Entropy of the six-colouring problem on the trellis lattice

The infinite trellis lattice has sites A and B in each cell (x,y). The bonds are A–A(1,0), A–B, A–B(−1,0), A–B(0,−1), B–B(1,0) and their translates, where a bare letter means cell 0. Each site has one of the colours a, b, c, d, e, f, and δᵢⱼ is 1 for equal colours and 0 otherwise. The Boltzmann weight has a factor (1 − δᵢⱼ) for each bond. Z sums these weights on a box of N sites with free boundaries. Bound p = lim (ln Z)/N, the entropy per site.

Bounds are rounded outwards (lower ones down, upper ones up). Gaps and percentages come from the printed numbers.

Label sublattices by x mod 3, and give the states a, b, c, d, e, f independent probabilities (0, 0, 0, 0, 1/2, 1/2) on A₀ and B₁; (0, 1/2, 1/2, 0, 0, 0) on A₁ and B₂; (1/2, 0, 0, 1/2, 0, 0) on A₂ and B₀, which breaks no exclusion. No state has an entropy above p, so p ≥ 0.6931.

Order the sites by y, then x, then letter, and write the weight as a product of one factor W per site, which depends on that site and on a few earlier ones, its shield. Summing over the last site turns its W into a number R(shield), and so on backwards, so each site multiplies Z by between min R and max R. Moving a positive factor from some sites in one W to their translates in another leaves p unchanged, and can make R more even. Each site is numbered 0, and its shield 1, 2, … is the first k of its list, but always includes those before the semicolon, with which it interacts.
A: B(−1,0), A(−1,0), B(0,−1); B(1,−1), B(2,−1), B(3,−1), B(4,−1), B(−2,0), B(5,−1)
B: A, B(−1,0); B(1,−1), B(2,−1), B(3,−1), B(−2,0), B(4,−1), B(−3,0), B(5,−1)
Shield states are listed up to permuting the colours. States that break an exclusion within the shield cannot occur, and are left out.

With nothing moved, only the sites that interact with site 0 matter.
A: With the exclusion already obeyed on 1–2, W = (1 − δ₀₁)(1 − δ₀₂)(1 − δ₀₃), so R(aba) = R(abb) = 4, R(abc) = 3.
B: With the exclusion already obeyed on 1–2, W = (1 − δ₀₁)(1 − δ₀₂), and R = 4 always.
Hence 3 × 4 ≤ e^(2p) ≤ 4 × 4, and 1.242 ≤ p ≤ 1.387.

At k = 4, move factors from 2,3 of A to 0,4 of A; 1,3 of A to 0,3 of B; 1,4 of A to 0,4 of B; 1,3 of B to 0,4 of A; 2,3 of B to 0,4 of B and 2,4 of A to 1,4 of B.
A: With the exclusion already obeyed on 1–2 and 3–4, W = (1 − δ₀₁)(1 − δ₀₂)(1 − δ₀₃) · (17/13)^(δ₀₄ − δ₂₃) · (3/4)^δ₁₃ · (22/21)^δ₁₄ · (12/13)^δ₀₄ · (24/23)^δ₂₄, so R(abab) = R(abcb) = 4×18/23 = 72/23, R(abac) = 153/169 + 3×3/4 = 2133/676, R(abba) = 4×286/357 = 1144/357, R(abbc) = 12/13 + 3×13/17 = 711/221, R(abca) = 3×22/21 = 22/7, R(abcd) = 204/169 + 2 = 542/169.
B: With the exclusion already obeyed on 1–2 and 3–4, W = (1 − δ₀₁)(1 − δ₀₂) · (4/3)^δ₀₃ · (21/22)^δ₀₄ · (13/12)^δ₁₃ · (10/11)^(δ₀₄ − δ₂₃) · (23/24)^δ₁₄, so R(abab) = R(abcb) = 4×13/12 = 13/3, R(abac) = 455/484 + 3×13/12 = 507/121, R(abba) = 4×253/240 = 253/60, R(abbc) = 21/22 + 3×11/10 = 234/55, R(abca) = 23/18 + 3×23/24 = 299/72, R(abcd) = 4/3 + 105/121 + 2 = 1525/363.
Hence 72/23 × 299/72 ≤ e^(2p) ≤ 711/221 × 13/3, and 1.282 ≤ p ≤ 1.318.

Next, arbitrary moved factors are optimized for each side separately, the lower one by a local search. The upper bound is then the Markov entropy decomposition, which replaces the entropy per site by that of a site given its shield. Gaps are relative to Δ ≈ 1.30, the midpoint of the best bounds.
k | shield states | p ≥ | p ≤ | gap/Δ | time
2 | 4 | 1.242 | 1.387 | 11% | 0.07 s
3 | 6 | 1.242 | 1.387 | 11% | 0.08 s
4 | 14 | 1.282 | 1.315 | 2.5% | 0.08 s
5 | 40 | 1.2948 | 1.3022 | 0.57% | 0.1 s
6 | 134 | 1.2948 | 1.3004 | 0.43% | 0.1 s
7 | 508 | 1.2980 | 1.2999 | 0.15% | 0.4 s
8 | 1,860 | 1.2985 | 1.2998 | 0.10% | 1 s
9 | 8,343 | 1.29879 | 1.29919 | 0.031% | 23 s

Adding B(1,−1) for A and B(2,−1) for B at k = 4 divides the gap by 4.4, while adding B(1,−1) for B at k = 3 doesn't change it to the digits shown. The Bethe approximation, 1.3360, lies 2.8% of Δ above the best upper bound. At k = 7, the upper bound is 1.387 with nothing moved, no better with one-site factors, 1.3026 with pairs, 1.3019 with triples and 1.2999 with four-site factors, as with all factors.